An exciton in one subband of a thick well in a magnetic field

The attraction v is the mean of 1/√(r² + z²) over a Gaussian separation z with standard deviation w = 2. In excitonic units the relative motion in the continuum plane has H = −½∇² + V, with V = −v + 0.0078125r² for equal masses and zero pseudomomentum in a field B = 0.25. Enclose E, the lowest level with angular momentum m = 2.

Bounds are rounded outwards (lower ones down, upper ones up), and coefficients so as to lower each tangent and raise the parabola. Gaps and percentages come from the printed numbers.

On radial functions, with measure r dr, H = −½(d²/dr² + (1/r)d/dr) + 2/r² + V. Near 0, v ≈ 0.3989 ln(4.239/r), and far out v ≈ 1/r − 2/r³. Since V ≥ −1/r, the Coulomb level with no nodes, n = 5/2, gives E ≥ −1²/(2·2.5²) = −2/25. V is convex in 1/r, so it lies above its tangent at r = 3.9, 0.3226 − 1.705/r. Hence E ≥ 0.3226 − 1.705²/(2·2.5²) ≥ 0.09. V is concave in r², so it lies below the parabola −0.3078 + 0.01287r² that touches at r = 4.3. Its frequency is ω = √0.02574, so E ≤ −0.3078 + 3ω ≤ 0.1736.

The positive function ψ = r² (r + 35)^(171.5) exp(−5.07r) has
  Hψ/ψ = V − 12.85245 + 0.425/r + 881.755/(r + 35) − 14620.375/(r + 35)².
Interval arithmetic shows that this exceeds 0.145 everywhere, so by Barta's theorem E does too.
Some values, each from the unrounded v:
r | r·v | V | tangent | parabola | Hψ/ψ
0.1 | 0.150 | −1.50 | −16.7 | −0.308 | 3.16
0.4 | 0.380 | −0.950 | −3.94 | −0.306 | 0.502
1 | 0.614 | −0.606 | −1.38 | −0.295 | 0.178
2 | 0.790 | −0.364 | −0.530 | −0.256 | 0.148
3 | 0.870 | −0.220 | −0.246 | −0.192 | 0.149
4 | 0.913 | −0.103 | −0.104 | −0.102 | 0.147
6 | 0.954 | 0.122 | 0.0384 | 0.156 | 0.149
10 | 0.982 | 0.683 | 0.152 | 0.979 | 0.248
20 | 0.995 | 3.08 | 0.237 | 4.84 | 1.44

Temple's E ≥ ⟨H⟩ − variance/(ρ − ⟨H⟩) needs a floor ρ under all but one level of m = 2. The tangent at r = 4.7, with n = 7/2, gives 0.495 − 2.448²/(2·3.5²) ≥ 0.2503. Counting nodes in a staircase below V gives ρ = 0.416. The trial φ = r² (1 + 0.91r)exp(−0.91r) has Hφ = r² (2.4843 − 0.3767855r)exp(−0.91r) + Vφ, so ⟨H⟩ ≈ 0.24843 − 0.24490 + 0.15283 = 0.15636, the first term being kinetic, with variance 0.00504. Subtracting 0.00504/0.260 gives E ≥ 0.136.

Lehmann's and Ritz's bounds from r² (1 + αr)exp(−αr), with a geometric sequence of α chosen afresh in each row. The moments (uncertified) are Ritz's, and the variance is that of the mixture with the highest Temple bound. Gaps are relative to the last ⟨v⟩.
functions | first α | ratio | ⟨r⟩ | ⟨v⟩ | variance | lower | upper | gap/⟨v⟩ | seconds, given the α
1 | 0.91 | – | 4.14 | 0.245 | 0.0050 | 0.136 | 0.157 | 0.087 | 0.008
2 | 1 | 1.3 | 4.19 | 0.239 | 0.0017 | 0.1451 | 0.1513 | 0.026 | 0.009
3 | 1.2 | 1.2 | 4.08 | 0.242 | 9.7e-4 | 0.1469 | 0.1492 | 0.0095 | 0.01
5 | 0.9 | 1.2 | 4.11 | 0.241 | 1.4e-4 | 0.14840 | 0.14866 | 0.0011 | 0.02
8 | 0.6 | 1.2 | 4.10 | 0.241 | 1.7e-5 | 0.148555 | 0.148577 | 9.1e-5 | 0.02
12 | 0.7 | 1.2 | 4.10 | 0.241 | 3.5e-7 | 0.1485721 | 0.1485733 | 5.0e-6 | 0.03
17 | 0.4 | 1.2 | 4.10 | 0.241 | 4.9e-8 | 0.14857301 | 0.14857318 | 7.1e-7 | 0.04

So 0.14857301 ≤ E ≤ 0.14857318. Half of the variance comes from r < 4.1 with one function, and from r < 6.7 with 17. Relative to ⟨v⟩, the earlier lower bounds fall short of the best upper one by 95% (Coulomb), 24% (tangent) and 1.5% (Barta).

Varying B:
B | tangent | parabola | lower | upper
0.0875 | −0.0403 | −0.0007 | −0.02195 | −0.02194
0.175 | 0.025 | 0.0882 | 0.06458 | 0.06459
0.25 | 0.09 | 0.1736 | 0.14857 | 0.14858
0.35 | 0.1848 | 0.2944 | 0.26802 | 0.26804
0.7 | 0.546 | 0.7476 | 0.71869 | 0.71870